Young-diagram inequalities for an SU(4) strip with three sites, two pentagons and two hexagons per cell

For each n ∈ ℤ, the sites aₙ, bₙ and cₙ have four states (colours), P swaps two sites, and

H = Σₙ [P(aₙ, cₙ) + P(aₙ, bₙ₊₁) + P(bₙ, cₙ₊₁) + 2 P(bₙ, bₙ₊₁) + P(cₙ, aₙ₊₂)].

Bound the ground-state energy per cell, e, in exact rationals.

Bounds are rounded outwards (lower ones down, upper ones up), but values after ≈ are rounded to the nearest. The gap and percentages come from the printed bounds.

Averaged over n, let x = ⟨P(aₙ, cₙ)⟩, y = ⟨P(aₙ, bₙ₊₁) + P(bₙ, cₙ₊₁)⟩/2, z = ⟨P(bₙ, bₙ₊₁)⟩ and u = ⟨P(cₙ, aₙ₊₂)⟩, so that e = x + 2y + 2z + u. A block here is two groups of sites, with one coupling inside each and one between them. The sum P(A) of all swaps in a group equals Σ(column − row) over the boxes of its Young diagram, which has at most four rows and is written by row lengths. The swaps across are P(A; B) = P(A ∪ B) − P(A) − P(B), and α⊗β → γ gives the diagrams of A, B and A ∪ B. A block's lowest level, averaged over its images under the lattice's symmetries, is a linear inequality on the means, and a linear program combines these.

Single bonds give x ≥ −1, y ≥ −1, z ≥ −1 and u ≥ −1, so e ≥ −1 − 2 − 2 − 1 = −6. Such blocks of three or four gain nothing in x, y, z and u alone.

Blocks of five sites:
- P(a₁, b₁, b₃, c₃; b₂) is least for [211]⊗[1] → [2111], at −5 + 2 = −3, so y + z ≥ −3/2 (the last optimum had −2).
Then e = x + 2(y + z) + u ≥ −1 − 3 − 1 = −5. An optimal point is x = −1, y = −1, z = −1/2, u = −1. Such blocks of six gain nothing in x, y, z and u alone.

Bring in the uncoupled p = ⟨P(aₙ, aₙ₊₂) + P(cₙ, cₙ₊₂)⟩/2, which must cancel in the end:
- P(c₁, b₂, a₃; a₁, c₃) is least for [21]⊗[11] → [2111], at −5 − 0 + 1 = −4, so x + y + p ≥ −2.
- 2P(a₁, a₃; c₁) − P(a₁, a₃) is least for [11]⊗[1] → [111], at 2(−3 + 1) − (−1) = −3, tied with [2]⊗[1] → [21], so 2x + 2u − p ≥ −3.
Then e = (1/3)(x + y + p) + (1/3)(2x + 2u − p) + (5/3)(y + z) + (1/3)z + (1/3)u ≥ −2/3 − 1 − 5/2 − 1/3 − 1/3 = −29/6 ≈ −4.8333. An optimal point is x = −5/6, y = −1/2, z = −1, u = −1, p = −2/3.

Bring in the uncoupled q = ⟨P(aₙ, bₙ) + P(bₙ, cₙ)⟩/2, r = ⟨P(bₙ, aₙ₊₁) + P(cₙ, bₙ₊₁)⟩/2 and t = ⟨P(bₙ, bₙ₊₂)⟩, which must cancel in the end:
- P(a₁, b₁, a₃, c₃; c₁, b₂) is least for [211]⊗[2] → [2211], at −5 + 2 − 1 = −4, tied with [22]⊗[11] → [2211], [22]⊗[2] → [222] and [31]⊗[11] → [3111], so x + 2y + z + u + p + q + r ≥ −4.
- P(b₁, a₂, b₂, a₄; c₂, b₃) is least for [211]⊗[2] → [2211], at −5 + 2 − 1 = −4, tied with [22]⊗[11] → [2211], [22]⊗[2] → [222] and [31]⊗[11] → [3111], so x + 2y + z + u + q + r + t ≥ −4.
- 2P(c₁, b₂; a₁) − P(c₁, b₂) is least for [11]⊗[1] → [111], at 2(−3 + 1) − (−1) = −3, tied with [2]⊗[1] → [21], so 2x + 2y − r ≥ −3.
- 2P(a₁, b₁; b₂) − P(a₁, b₁) is least for [11]⊗[1] → [111], at 2(−3 + 1) − (−1) = −3, tied with [2]⊗[1] → [21], so 2y + 2z − q ≥ −3.
- 2P(b₁, b₃; b₂) − P(b₁, b₃) is least for [11]⊗[1] → [111], at 2(−3 + 1) − (−1) = −3, tied with [2]⊗[1] → [21], so 4z − t ≥ −3.
Then e = (1/14)(x + 2y + z + u + p + q + r) + (3/14)(x + 2y + z + u + q + r + t) + (2/7)(2x + 2y − r) + (1/14)(2x + 2u − p) + (2/7)(y + z) + (2/7)(2y + 2z − q) + (3/14)(4z − t) + (4/7)u ≥ −2/7 − 6/7 − 6/7 − 3/14 − 3/7 − 6/7 − 9/14 − 4/7 = −33/7 ≈ −4.7143. An optimal point is x = −5/7, y = −9/14, z = −6/7, u = −1, p = −3/7, q = 0, r = 2/7, t = −3/7.

All two-group blocks of up to six among nine consecutive sites (ordered a₁, b₁, c₁, a₂, …), with 16 unknowns, give e ≥ −851/186 ≈ −4.5753 from 12 inequalities, a separate certificate that is not printed. The uncoupled p, q, r and t were picked with hindsight, by trying subsets of the means in this program's certificate.

From above, take products of antisymmetrized blocks. A swap is −1 inside one, and between blocks its mean is the chance of equal colours. Periods of 1, 2, 3 and 4 cells were searched.
- Single sites, repeated every two cells: give colour 1 to a₁, b₁, colour 2 to c₁, a₂ and colour 3 to b₂, c₂. Then x = 0, y = 0, z = 0 and u = 0, so e ≤ 0.
- Pairs, repeated every four cells: antisymmetrize b₁b₂ in colours {1, 2}, c₁a₃ in colours {1, 2}, c₂a₄ in colours {3, 4}, b₃b₄ in colours {3, 4}, c₃a₅ in colours {3, 4} and c₄a₆ in colours {1, 2}. Then x = 0, y = 0, z = (−2×1 + 2×0)/4 = −1/2 and u = −1, so e ≤ −2.
- Up to four sites: nothing lower was found.

Numerically, weighted clusters of 8 sites certify e ≥ −4.604 (0.6 s for the best cluster tried), and a matrix-product state of bond dimension 32 certifies e ≤ −2.602 (35 s). The gap between the rational bounds −851/186 (from all two-group blocks) and −2 is 2.58, about 63% of the best upper bound's depth below the infinite-temperature energy of 1.5.

The matrix-product state has x = −0.793, y = −0.289, z = −0.638, u = 0.044, p = 0.037, q = 0.273, r = 0.358 and t = −0.046 (uncertified).

With coupling J on the x, y and u bonds, e = Jx + 2Jy + 2z + Ju. Leaving out the uncoupled pairs, the inequalities above give:

J | optimal x, y, z, u | e ≥
0 to 1 | −1, −1/2, −1, −1 | −2 − 3J
1 to 8 | −1, −1, −1/2, −1 | −1 − 4J